Building the Kantorovich potential of three electrons on 13 sites of a square lattice

A finite lattice model has three electrons, at most one per site. The sites are A (1,0), B (2,0), C (3,0), D (0,1), E (1,1), F (2,1), G (3,1), H (0,2), J (1,2), K (2,2), L (3,2), M (1,3), P (2,3):

    A B C
  D E F G
  H J K L
    M P

The screened pair energy 200 exp(−r/3)/r is rounded to w = 143, 88, 51, 42, 28, 25, 22, 17 at squared distances r² = 1, 2, 4, 5, 8, 9, 10, 13. The mean occupations are ρ = A 0.2, B 0.2, C 0.15, D 0.2, E 0.3, F 0.35, G 0.2, H 0.2, J 0.3, K 0.3, L 0.2, M 0.2, P 0.2. A plan is a mixture of configurations (lists of occupied sites) with these means, and V is the least mean repulsion of any plan. No quantum state with these occupations has less.

The pair energies are
    B   C  D   E   F   G   H   J   K   L   M   P
A 143  51 88 143  88  42  42  51  42  28  25  22
B     143 42  88 143  88  28  42  51  42  22  25
C         22  42  88 143  17  28  42  51  17  22
D            143  51  25 143  88  42  22  42  28
E                143  51  88 143  88  42  51  42
F                    143  42  88 143  88  42  51
G                         22  42  88 143  28  42
H                            143  51  25  88  42
J                                143  51 143  88
K                                    143  88 143
L                                         42  88
M                                            143

Given any potential u on the sites, call a configuration's repulsion minus its sum of u its net energy. If c is the lowest of the 286 net energies, averaging gives V ≥ c + Σ u_i ρ_i. Start from the Fermi–Amaldi potential, 2/3 of Σ_{j≠i} w_ij ρ_j, rounded: u = A 125, B 136, C 105, D 121, E 170, F 170, G 136, H 120, J 167, K 170, L 125, M 120, P 121. The lowest are BHK, EGM, with c = 130 − 136 − 120 − 170 = −296, so V ≥ −296 + 428.15 = 132.15.

If every lowest configuration has at most k electrons in a set S, but ρ(S) > k, raising u on S by δ gains δ(ρ(S) − k), until a fuller configuration ties. Each step scans many sets for an S with a large gain. It lists the configurations that are lowest, then one that ties with them soonest and its present net energy.
1. S = EFJK has ρ = 1.25 but gets 1 from BHK, EGM. CEK has 2 there, at 172 − 105 − 170 − 170 = −273, so δ = 23. Now u = (125, 136, 105, 121, 193, 193, 136, 120, 190, 193, 125, 120, 121), c = −319, V ≥ 137.9.
2. S = F has ρ = 0.35 but gets none from BHK, CEK, EGM. DFP has 1 there, at 130 − 121 − 193 − 121 = −305, so δ = 14. Now u = (125, 136, 105, 121, 193, 207, 136, 120, 190, 193, 125, 120, 121), c = −319, V ≥ 142.8.
3. S = ACFHLM has ρ = 1.3 but gets 1 from BHK, CEK, DFP, EGM. DFM has 2 there, at 135 − 121 − 207 − 120 = −313, so δ = 6. Now u = (131, 136, 111, 121, 193, 213, 136, 126, 190, 193, 131, 126, 121), c = −325, V ≥ 144.6.
4. S = ABEFJ has ρ = 1.35 but gets 1 from BHK, CEK, DFM, DFP, EGM, FHP. AGJ has 2 there, at 135 − 131 − 136 − 190 = −322, so δ = 3. Now u = (134, 139, 111, 121, 196, 216, 136, 126, 193, 193, 131, 126, 121), c = −328, V ≥ 145.65.
5. S = FGKL has ρ = 1.05 but gets 1 from AGJ, AJL, BHK, BJL, CEK, DFM, DFP, EGM, FHP. FHL has 2 there, at 155 − 216 − 126 − 131 = −318, so δ = 10. Now u = (134, 139, 111, 121, 196, 226, 146, 126, 193, 203, 141, 126, 121), c = −338, V ≥ 146.15.
6. S = ABEF has ρ = 1.05 but gets 1 from AGJ, AJL, BHK, BJL, CEK, DFM, DFP, EGM, FHL, FHP. AFM has 2 there, at 155 − 134 − 226 − 126 = −331, so δ = 7. Now u = (141, 146, 111, 121, 203, 233, 146, 126, 193, 203, 141, 126, 121), c = −345, V ≥ 146.5.

No set is short now, yet the lowest configurations still can't be mixed into ρ. Maximizing over all potentials at once, a linear program, gives u = (141, 146, 106, 121, 208, 238, 146, 126, 198, 208, 141, 126, 121), c = −350 and V ≥ 147. Its lowest configurations do yield a plan, which attains that bound:
probability | configuration | repulsion | sum of u
0.15 | BHK | 28 + 51 + 51 = 130 | 480
0.15 | CEK | 42 + 42 + 88 = 172 | 522
0.15 | DFP | 51 + 28 + 51 = 130 | 480
0.15 | EGM | 51 + 51 + 28 = 130 | 480
0.1 | AJL | 51 + 28 + 51 = 130 | 480
0.05 | AFJ | 88 + 51 + 88 = 227 | 577
0.05 | AGJ | 42 + 51 + 42 = 135 | 485
0.05 | BJL | 42 + 42 + 51 = 135 | 485
0.05 | DFM | 51 + 42 + 42 = 135 | 485
0.05 | FHP | 42 + 51 + 42 = 135 | 485
0.05 | FJL | 88 + 88 + 51 = 227 | 577
Hence V = 0.15·130 + 0.15·172 + 0.15·130 + 0.15·130 + 0.1·130 + 0.05·227 + 0.05·135 + 0.05·135 + 0.05·135 + 0.05·135 + 0.05·227 = 147, which is 173.97 below the mean field, Σ_{i<j} w_ij ρ_i ρ_j = 320.97. Relative to that 173.97, the gap was 8.5% initially, 5.2% after step 1, 1.4% after step 3, 0.49% after step 5 and 0.29% after step 6.